Bounding H² instead of H: a multi-spin Ising model in a transverse field on two triangles that share a side

Each site has a spin ½ with Pauli matrices X, Y, Z, and a string is a product of these. Enclose the lowest eigenvalue E₀ of
  (a) H = −2Z₁Z₂Z₃ − 2Z₂Z₃Z₄ − 3X₁ − 3X₂ − 3X₃ − 3X₄
  (b) H = −2Z₁Z₂Z₃ − 2Z₂Z₃Z₄ − 5X₁ − 2X₂ − 2X₃ − 5X₄

Bounds are rounded outwards (lower ones down, upper ones up). Percentages come from the rounded numbers as printed.

(a) A sum Σ aP of mutually anticommuting strings squares to Σ a², so it is at least −√(Σ a²). Splitting the terms into such groups,
  −3X₃ − 2Z₁Z₂Z₃ ≥ −√(9 + 4) = −√13
  −3X₄ − 2Z₂Z₃Z₄ ≥ −√(9 + 4) = −√13
  −3X₁ − 3X₂ ≥ −6 (term by term)
and E₀ ≥ −6 − 2√13 ≥ −13.2112.

In H², only commuting pairs leave cross terms:
  2(−2Z₁Z₂Z₃)(−2Z₂Z₃Z₄) = 8Z₁Z₄
  2(−2Z₁Z₂Z₃)(−3X₄) = 12Z₁Z₂Z₃X₄
  2(−2Z₂Z₃Z₄)(−3X₁) = 12X₁Z₂Z₃Z₄
  2(−3X₁)(−3X₂) = 18X₁X₂
  2(−3X₁)(−3X₃) = 18X₁X₃
  2(−3X₁)(−3X₄) = 18X₁X₄
  2(−3X₂)(−3X₃) = 18X₂X₃
  2(−3X₂)(−3X₄) = 18X₂X₄
  2(−3X₃)(−3X₄) = 18X₃X₄
So H² = 44 + 8Z₁Z₄ + 12Z₁Z₂Z₃X₄ + 12X₁Z₂Z₃Z₄ + 18X₁X₂ + 18X₁X₃ + 18X₁X₄ + 18X₂X₃ + 18X₂X₄ + 18X₃X₄.

Grouping again,
  18X₁X₄ + 12X₁Z₂Z₃Z₄ ≤ √(324 + 144) = 6√13
  18X₃X₄ + 12Z₁Z₂Z₃X₄ + 8Z₁Z₄ ≤ √(324 + 144 + 64) = 2√133
  18X₁X₂ + 18X₁X₃ + 18X₂X₃ + 18X₂X₄ ≤ 72 (term by term)
Thus H² ≤ 116 + 6√13 + 2√133 and E₀ ≥ −12.6767.

For an upper bound, start from the state with X₁ = X₂ = X₃ = X₄ = 1. With c = cos θ and s = sin θ, U = exp(iθG/2) has U†PU = cP + i·sPG if P anticommutes with G. Apply U in turn for
  G = Z₂Z₃Y₄, c₁ = 40/41, s₁ = 9/41
  G = Y₁Z₂Z₃, c₂ = 40/41, s₂ = 9/41
Only products of the fixed strings have nonzero means in the starting state, so ⟨Z₁Z₂Z₃⟩ = s₂ = 9/41, ⟨Z₂Z₃Z₄⟩ = s₁ = 9/41, ⟨X₁⟩ = c₂ = 40/41, ⟨X₂⟩ = ⟨X₃⟩ = c₁c₂ = 1600/1681, ⟨X₄⟩ = c₁ = 40/41. This gives ⟨H⟩ = −2·(9/41) − 2·(9/41) − 3·(40/41) − 3·(1600/1681) − 3·(1600/1681) − 3·(40/41) ≤ −12.4425.

Hence −12.6767 ≤ E₀ ≤ −12.4425, a gap of 1.9% of the trial energy's depth below the spectrum's mean (at 0). Numerically (uncertified) E₀ ≈ −12.4493, so the lower bound has 97% of the slack.

(b) Grouping the terms,
  −5X₁ − 2Z₁Z₂Z₃ ≥ −√(25 + 4) = −√29
  −5X₄ − 2Z₂Z₃Z₄ ≥ −√(25 + 4) = −√29
  −2X₂ − 2X₃ ≥ −4 (term by term)
and E₀ ≥ −4 − 2√29 ≥ −14.7704.

The cross terms are
  2(−2Z₁Z₂Z₃)(−2Z₂Z₃Z₄) = 8Z₁Z₄
  2(−2Z₁Z₂Z₃)(−5X₄) = 20Z₁Z₂Z₃X₄
  2(−2Z₂Z₃Z₄)(−5X₁) = 20X₁Z₂Z₃Z₄
  2(−5X₁)(−2X₂) = 20X₁X₂
  2(−5X₁)(−2X₃) = 20X₁X₃
  2(−5X₁)(−5X₄) = 50X₁X₄
  2(−2X₂)(−2X₃) = 8X₂X₃
  2(−2X₂)(−5X₄) = 20X₂X₄
  2(−2X₃)(−5X₄) = 20X₃X₄
So H² = 66 + 8Z₁Z₄ + 20Z₁Z₂Z₃X₄ + 20X₁Z₂Z₃Z₄ + 20X₁X₂ + 20X₁X₃ + 50X₁X₄ + 8X₂X₃ + 20X₂X₄ + 20X₃X₄.

Grouping again,
  50X₁X₄ + 20X₁Z₂Z₃Z₄ ≤ √(2500 + 400) = 10√29
  20X₃X₄ + 20Z₁Z₂Z₃X₄ + 8Z₁Z₄ ≤ √(400 + 400 + 64) = 12√6
  20X₁X₂ + 20X₁X₃ + 8X₂X₃ + 20X₂X₄ ≤ 68 (term by term)
Thus H² ≤ 134 + 12√6 + 10√29 and E₀ ≥ −14.7393.

For an upper bound, start from the state with X₁ = X₂ = X₃ = X₄ = 1. Apply U in turn for
  G = Z₂Z₃Y₄, c₁ = 40/41, s₁ = 9/41
  G = Y₁Z₂Z₃, c₂ = 40/41, s₂ = 9/41
Then ⟨Z₁Z₂Z₃⟩ = s₂ = 9/41, ⟨Z₂Z₃Z₄⟩ = s₁ = 9/41, ⟨X₁⟩ = c₂ = 40/41, ⟨X₂⟩ = ⟨X₃⟩ = c₁c₂ = 1600/1681, ⟨X₄⟩ = c₁ = 40/41. This gives ⟨H⟩ = −2·(9/41) − 2·(9/41) − 5·(40/41) − 2·(1600/1681) − 2·(1600/1681) − 5·(40/41) ≤ −14.4414.

Hence −14.7393 ≤ E₀ ≤ −14.4414, a gap of 2.1% of the trial energy's depth below the spectrum's mean (at 0). Numerically E₀ ≈ −14.4432, so the lower bound has over 99% of the slack.